Bounds on B₃¹³⁺ (line, R = 1 bohr) carried over from other molecules

Two electrons move in the continuum around fixed nuclei: B(1), B(2) and B(3) lie on a line in that order, with spacing R, where R = 1. In atomic units Ĥ = h₁ + h₂ + 1/r₁₂, with h = −∇²/2 − 5/r_B(1) − 5/r_B(2) − 5/r_B(3). Energies omit the nuclear repulsion, 2·25/1 + 25/2 = 62.5. The point group is D∞h, of whose rotations about the z axis only multiples of 45° are used to sort the states. How well do certified results for other charges and sizes bound the energy E of its lowest singlet and triplet, with no new integral?

Bounds are rounded outwards (lower ones down, upper ones up), with L/κ and its weighted sum rounded down. Percentages come from the printed numbers.

Let another molecule have the certified lower bound L, and fit on some of these centres when enlarged κ times. Scaling gives κT − ΣZ/r + 1/r₁₂ ≥ L/κ with its charges Z, where T is the kinetic energy. Averaging over equivalent placings shares those charges out. From a library of solved molecules of comparable charge and size, a linear program picks some, with weights w that use no more repulsion than Ĥ has (Σw ≤ 1), and leave a share t = 1 − Σwκ ≥ 0 of T. If charges totalling z are still missing, they and tT are bounded like a hydrogenic atom, which costs z²/t for singlets and 5z²/(8t) for triplets. Then E is at least Σ wL/κ less that cost. Each row names a molecule, its charges and the centres that it is put on, and κ is the first two centres' distance here over that in the molecule (rounded up if irrational).

singlets of diatomics | L | κ | Z at B(1) | Z at B(2) | L/κ | w
Ne₂¹⁸⁺ (10, 10) on B(1), B(3) | −115.216 | 2/1.25 = 1.6 | 10 | 0 | −72.010 | 0.25
C₂¹⁰⁺ (6, 6) on B(1), B(2) | −43.354 | 1/1.5 = 2/3 | 3 | 6 | −65.031 | 0.3
O₂¹⁴⁺ (8, 8) on B(1), B(2) | −79.077 | 1/1 = 1 | 4 | 8 | −79.077 | 0.4
weighted sum |  | 1 | 5 | 5 | −69.1426 | 0.95

No charge is missing, so E ≥ −69.1426.

singlets of up to three centres | L | κ | Z at B(1) | Z at B(2) | L/κ | w
Be₃¹⁰⁺ (4, 4, 4) on B(1), B(2), B(3) | −27.140 | 1/1.25 = 0.8 | 4 | 4 | −33.925 | 0.5
C₃¹⁶⁺ (6, 6, 6) on B(1), B(2), B(3) | −83.017 | 1/0.5 = 2 | 6 | 6 | −41.509 | 0.1
C₃¹⁶⁺ (6, 6, 6) on B(1), B(2), B(3) | −56.997 | 1/1 = 1 | 6 | 6 | −56.997 | 0.4
weighted sum |  | 1 | 5 | 5 | −43.9122 | 1

No charge is missing, so E ≥ −43.9122. From above, the library's best singlet trial function for this shape, that of Be₃¹⁰⁺ (4, 4, 4) on B(1), B(2), B(3), with κ = 0.8, has T ≤ 13.359, 1/r₁₂ ≤ 1.377 and Σ1/r ≥ 2.408 at B(1)/B(3) and 5.651 at B(2), so E ≤ 13.359/0.8² + (1.377 − 10·2.408 − 5·5.651)/0.8 ≤ −42.824.

triplets of diatomics | L | κ | Z at B(1) | Z at B(2) | L/κ | w
Ne₂¹⁸⁺ (10, 10) on B(1), B(3) | −115.216 | 2/1.25 = 1.6 | 10 | 0 | −72.010 | 0.25
C₂¹⁰⁺ (6, 6) on B(1), B(2) | −43.352 | 1/1.5 = 2/3 | 3 | 6 | −65.028 | 0.3
O₂¹⁴⁺ (8, 8) on B(1), B(2) | −79.057 | 1/1 = 1 | 4 | 8 | −79.057 | 0.4
weighted sum |  | 1 | 5 | 5 | −69.1337 | 0.95

No charge is missing, so E ≥ −69.1337.

triplets of up to three centres | L | κ | Z at B(1) | Z at B(2) | L/κ | w
Be₃¹⁰⁺ (4, 4, 4) on B(1), B(2), B(3) | −26.610 | 1/1.25 = 0.8 | 4 | 4 | −33.263 | 0.5
C₃¹⁶⁺ (6, 6, 6) on B(1), B(2), B(3) | −77.445 | 1/0.5 = 2 | 6 | 6 | −38.723 | 0.1
C₃¹⁶⁺ (6, 6, 6) on B(1), B(2), B(3) | −56.175 | 1/1 = 1 | 6 | 6 | −56.175 | 0.4
weighted sum |  | 1 | 5 | 5 | −42.9738 | 1

No charge is missing, so E ≥ −42.9738. From above, the library's best triplet trial function for this shape, that of Be₃¹⁰⁺ (4, 4, 4) on B(1), B(2), B(3), with κ = 0.8, has T ≤ 15.235, 1/r₁₂ ≤ 0.762 and Σ1/r ≥ 3.119 at B(1)/B(3) and 4.413 at B(2), so E ≤ 15.235/0.8² + (0.762 − 10·3.119 − 5·4.413)/0.8 ≤ −41.811.

Solving this system directly shows the losses. In brackets is each bound's distance from the direct upper bound, relative to the ionization energy (the ion's ground energy, from a separate trial function, less this level's upper bound: −22.646 + 42.864 = 20.218 for ¹Σg⁺, −22.646 + 41.815 = 19.169 for ³Σu⁺):

spin | direct enclosure | direct, without electron repulsion | carried lower bounds | carried upper bound
singlet | [−42.864415, −42.864094] | −45.302 (12%) | −69.1426 (130%), −43.9122 (5.2%) | −42.824 (0.20%)
triplet | [−41.815868, −41.815647] | −42.803 (5.2%) | −69.1337 (143%), −42.9738 (6.0%) | −41.811 (0.024%)